The number of promoted electrons in benzonitrile from energy bounds alone

Benzonitrile, C₇H₅N, is the planar ring C(CN)–CH–CH–CH–CH–CH, numbered 1 to 6 in that order, with C7–N8 on C1. The ring atoms lie on a circle in the yz plane, with z pointing from its centre to C1 and numbers increasing from +z towards +y, and outside bonds are radial. Its bonds, and their symmetric copies, are C1–C2 = 1.41, C2–C3 = 1.40, C3–C4 = 1.40, C1–C7 = 1.44, C7–N8 = 1.16 and C–H = 1.09 Å. Ĥ is the Coulomb Hamiltonian of 8 π electrons (46 more are frozen) in 8 orbitals: π₁² π₂² π₃² π₄² of Hartree–Fock (RHF) in cc-pVDZ, and the 4 virtual π combinations closest to the STO-3G space. Its rounded integrals define a finite-basis problem, not the continuum one. Energies are in mEh, with totals counted from E(RHF) = −322.461 Eh. The Fock levels are π₁ −548 (24% on C1), π₂ −478 (34% on N8), π₃ −362, π₄ −355 (29% on C1), π₅ 165 (26% on C4), π₆ 212, π₇ 349 (31% on C7) and π₈ 465 (23% on C1). Percentages are uncertified weights of orbitals on atoms and, below, of vectors in excitations i → a of the RHF determinant (only the largest are listed).

ψ is the lowest of 924 ¹A₁ states (in C₂v), and A is the number of promoted electrons, the total occupation of the orbitals that RHF leaves empty. Operators are projected on these states. Enclose ⟨A⟩ in ψ from the concavity of the lowest energy of Ĥ + λA, using a sharp floor under the second level and these trial states, found anew at each λ in fixed orbitals: configuration interaction truncated by excitation rank. Bounds are rounded outwards. Widths are taken from the printed bounds; other table entries, intermediate steps and diagnostics use unrounded values.

As exceptions, the worked example's bounds on ⟨A⟩, its δ, each λ* and ratios quoted in the text come from the printed numbers. The Ritz bound U is rounded up, and Temple's L down.

The RHF value is 0. A's spectrum lies between A₋ = 0 and A₊ = 8. With ψ as a trial state, the lowest ¹A₁ level of Ĥ + λA obeys E₀(λ) ≤ E₀(0) + λ⟨A⟩. So ⟨A⟩ is enclosed by a Ritz bound U ≥ E₀(0) and Temple's L = E − σ²/(β − E) ≤ E₀(±λ), where E and σ are a trial state's mean energy and spread. β is the second level (at λ = 0, 20% π₂ → π₅) rounded down, and is proved by an untimed Cholesky factorization after lifting the lowest state. λ is in mEh.

CISDT (299 functions) has U = −86.4. At λ = 200, L = −59.04 − 68.212²/(483 + 59.04) ≈ −67.7, so ⟨A⟩ ≥ (−67.7 + 86.4)/200 ≈ 0.09. At λ = −100, L = −112.75 − 125.90²/(85 + 112.75) ≈ −193.0, so ⟨A⟩ ≤ (−86.4 + 193.0)/100 ≈ 1.07.
λ | E | σ | β | L | ⟨A⟩
−500 | −757.9 | 212 | −1131 | none | –
−200 | −162.3 | 169 | −120 | −840.6 | ≤ 3.78
−100 | −112.7 | 126 | 85 | −193.0 | ≤ 1.07
−50 | −97.8 | 111 | 175 | −142.7 | ≤ 1.13
−20 | −90.6 | 103 | 226 | −124.2 | ≤ 1.89
0 | −86.4 | 98.5 | 257 | −114.7 | –
50 | −77.4 | 88.7 | 320 | −97.3 | ≥ −0.22
100 | −70.1 | 80.7 | 375 | −84.8 | ≥ 0.01
200 | −59.0 | 68.2 | 483 | −67.7 | ≥ 0.09
500 | −40.1 | 46.6 | 797 | −42.7 | ≥ 0.08
1000 | −26.1 | 30.4 | 1308 | −26.9 | ≥ 0.05

Summed over excited states, the uncertified curvature −E₀″(0) is χ = 2×0.228²/510 (19% π₃ π₄ → π₅ π₆) + 2×0.320²/527 (17% π₄² → π₅²) + 2×0.227²/552 (8.4% π₂ π₃ → π₆ π₇) + 2×0.169²/852 (16% π₂² → π₅ π₇) + … ≈ 0.00142. If the uncertainty δ = U − L(0) = 28.3 and χ stayed constant, ±λ would give a width of 2δ/λ + χλ, which is least, 0.57, at λ* = √(56.6/0.00142) ≈ 200. At the two best λ, though, E − L is 8.6 and 80. Of the actual 0.98, rounding aside, about 70% comes from the errors of L, 20% from curvature and the rest from the error of U. Upper bounds E cannot replace L: doing so at λ = ±50 would claim [0.180, 0.228], and miss the true 0.250.

For each trial space, trying round λ in a range set by λ*, the excitation gap and A's spread, and with the width in units of 0.250, the distance from RHF's 0 to the uncertified true 0.250:
trial | dimension | ms each | δ | λ* | best λ tried | lower | upper | width
RHF | 1 | <0.1 | 290 | 640 | 1000, −50 | A₋ | A₊ | 32
CISD | 87 | 0.7 | 31 | 210 | 200, −100 | 0.0 | 1.2 | 4.8
CISDT | 299 | 9 | 28 | 200 | 200, −100 | 0.09 | 1.07 | 3.9
CISDTQ | 625 | 41 | 1.5 | 46 | ±50 | 0.20 | 0.35 | 0.60
CISDTQ5 | 837 | 58 | 1.1 | 39 | ±50 | 0.20 | 0.34 | 0.56
CISDTQ56 | 913 | 76 | 0.012 | 4.1 | ±5 | 0.244 | 0.256 | 0.048

From CISDT to CISDTQ56, δ shrinks 2300-fold and the width 82-fold. Every other configuration has A ≥ 1, so the RHF determinant has a weight of at least 0.744 in ψ. The largest changes of occupation from RHF are π₂ −0.052, π₃ −0.078, π₄ −0.083, π₅ +0.089 and π₆ +0.079 (uncertified).